Three lower bounds compared for a quadratic-plus-sextic potential on the half-line

(a) A particle on the half-line x > 0, with ψ(0) = 0, has H = −d²/dx² + V with V = 4x⁶ − x²/4 (ħ²/2m = 1). E₀ is its lowest energy. Bound E₀ by a solvable potential, by a factorization and by Temple's inequality.
(b) As in (a), with V = 9x⁶ − x²/4.

Bounds are rounded outwards (lower ones down, upper ones up), and energy variances are rounded up. Gaps, percentages and ratios of misses come from the rounded numbers as printed.

(a) Writing ψ = xf(x) makes f a radial function in 3 dimensions, with ∇²f = f″ + 2f′/x and weight x².

The harmonic potential V₀ = 4x² has levels eₙ = 2(4n + 3). Since
  V − V₀ + 7/4 = 4x⁶ − 17x²/4 + 7/4 = 4x²(x² − 1/2)² + 4(x² − 21/32)² + 7/256 ≥ 0
min–max gives E₀ ≥ 6 − 7/4 = 17/4.

For real W(x), integrating ‖f′ + Wf‖² by parts gives H = A†A + U, with A = d/dx + W and U = V + div W − W², where div W = W′ + 2W/x (it is enough to treat f that vanish near x = 0). As A†A ≥ 0, E₀ ≥ inf U, and a number lies under U if the difference can be written with no negative term. With W = kx³ + bx² + ax, U = (4 − k²)x⁶ − 2bkx⁵ − (2ak + b²)x⁴ − 2abx³ + (−a² + 5k − 1/4)x² + 4bx + 3a, and inf U is largest near a = 2.28, b = −1.03 and k = 1.95. For W = 77x³/40 − x² + 91x/40,
  div W = 77x²/8 − 4x + 273/40 and W² = 5929x⁶/1600 − 77x⁵/20 + 7807x⁴/800 − 91x³/20 + 8281x²/1600
  U = 471x⁶/1600 + 77x⁵/20 − 7807x⁴/800 + 91x³/20 + 6719x²/1600 − 4x + 273/40
  U − 119/20 = (x − 1)²[(x − 1/2)²(471x²/1600 + 7573x/1600 + 22297/6400) + 81x/1600 + 103/25600] + x³/100 ≥ 0
so E₀ ≥ 119/20 = 5.95.

Let E₁ be the next level. The harmonic potential V₀ = 9x² has levels eₙ = 3(4n + 3). Since
  V − V₀ + 11/2 = 4x⁶ − 37x²/4 + 11/2 = 4x²(x² − 1)² + 8(x² − 53/64)² + 7/512 ≥ 0
min–max gives E₁ ≥ 21 − 11/2 = 31/2. If E₁ ≥ ρ, then (H − E₀)(H − ρ) ≥ 0, so a state of mean energy η < ρ and variance σ² gives Temple's bounds η − σ²/(ρ − η) ≤ E₀ ≤ η.

For f = φ = e^(−2x²), (H − 12)f = (4x⁶ − 65x²/4)φ. Averaging over the normalized φ², ⟨xⁿ⁺²⟩/⟨xⁿ⟩ = (n + 3)/8, so ⟨x²⟩ = 3/8, ⟨x⁴⟩ = 15/64, ⟨x⁶⟩ = 105/512, ⟨x⁸⟩ = 945/4096 and ⟨x¹²⟩ = 135135/262144. Then
  (f, (H − 12)f) = ⟨4x⁶ − 65x²/4⟩ = 105/128 − 195/32 = −675/128
  ‖(H − 12)f‖² = ⟨16x¹² − 130x⁸ + 4225x⁴/16⟩ = 135135/16384 − 61425/2048 + 63375/1024 = 657735/16384
so η = 12 − 675/128 = 861/128 and σ² = 657735/16384 − (675/128)² < 12.4. Thus E₀ ≥ 861/128 − 12.4/(31/2 − 861/128) > 5.31.

So 5.95 ≤ E₀ ≤ 6.73, a gap of 13% of the zero-point energy (6.03). Numerically (uncertified) E₀ ≈ 6.008. On the same scale the lower bounds 4.25, 5.95 and 5.31 miss it by 29%, 0.96% and 12%, and the upper by 12%. Here the factorization comes 0.698/0.058 ≈ 12 times closer than Temple's inequality.

(b) The harmonic potential V₀ = 9x² has levels eₙ = 3(4n + 3). Since
  V − V₀ + 11/3 = 9x⁶ − 37x²/4 + 11/3 = 9x²(x² − 2/3)² + 12(x² − 53/96)² + 7/768 ≥ 0
min–max gives E₀ ≥ 9 − 11/3 = 16/3.

With W = kx³ + bx² + ax, U = (9 − k²)x⁶ − 2bkx⁵ − (2ak + b²)x⁴ − 2abx³ + (−a² + 5k − 1/4)x² + 4bx + 3a, and inf U is largest near a = 2.81, b = −1.39 and k = 2.92. For W = 74x³/25 − 7x²/5 + 14x/5,
  div W = 74x²/5 − 28x/5 + 42/5 and W² = 5476x⁶/625 − 1036x⁵/125 + 2317x⁴/125 − 196x³/25 + 196x²/25
  U = 149x⁶/625 + 1036x⁵/125 − 2317x⁴/125 + 196x³/25 + 671x²/100 − 28x/5 + 42/5
  U − 5497/750 = (x − 1)²[x(x − 2/5)²(149x/625 + 27986/3125) + (91898/15625)(x − 5/12)² + 12643x/234375 + 239/45000] + (249/2500)(x − 2/3)² ≥ 0
so E₀ ≥ 5497/750 > 7.329.

The harmonic potential V₀ = 16x² has levels eₙ = 4(4n + 3). Since
  V − V₀ + 26/3 = 9x⁶ − 65x²/4 + 26/3 = 9x²(x² − 2/3)² + 12(x² − 27/32)² + 95/768 ≥ 0
min–max gives E₁ ≥ 28 − 26/3 = 58/3.

For f = φ = e^(−9x²/4), (H − 27/2)f = (9x⁶ − 41x²/2)φ. Averaging over the normalized φ², ⟨xⁿ⁺²⟩/⟨xⁿ⟩ = (n + 3)/9, so ⟨x²⟩ = 1/3, ⟨x⁴⟩ = 5/27, ⟨x⁶⟩ = 35/243, ⟨x⁸⟩ = 35/243 and ⟨x¹²⟩ = 5005/19683. Then
  (f, (H − 27/2)f) = ⟨9x⁶ − 41x²/2⟩ = 35/27 − 41/6 = −299/54
  ‖(H − 27/2)f‖² = ⟨81x¹² − 369x⁸ + 1681x⁴/4⟩ = 5005/243 − 1435/27 + 8405/108 = 44005/972
so η = 27/2 − 299/54 = 215/27 and σ² = 44005/972 − (299/54)² < 14.7. Thus E₀ ≥ 215/27 − 14.7/(58/3 − 215/27) > 6.670.

So 7.329 ≤ E₀ ≤ 7.963, a gap of 8.5% of the zero-point energy (7.43). Numerically (uncertified) E₀ ≈ 7.4107. On the same scale the lower bounds 5.333, 7.329 and 6.670 miss it by 28%, 1.1% and 10%, and the upper by 7.4%. Here the factorization comes 0.7407/0.0817 ≈ 9.1 times closer than Temple's inequality.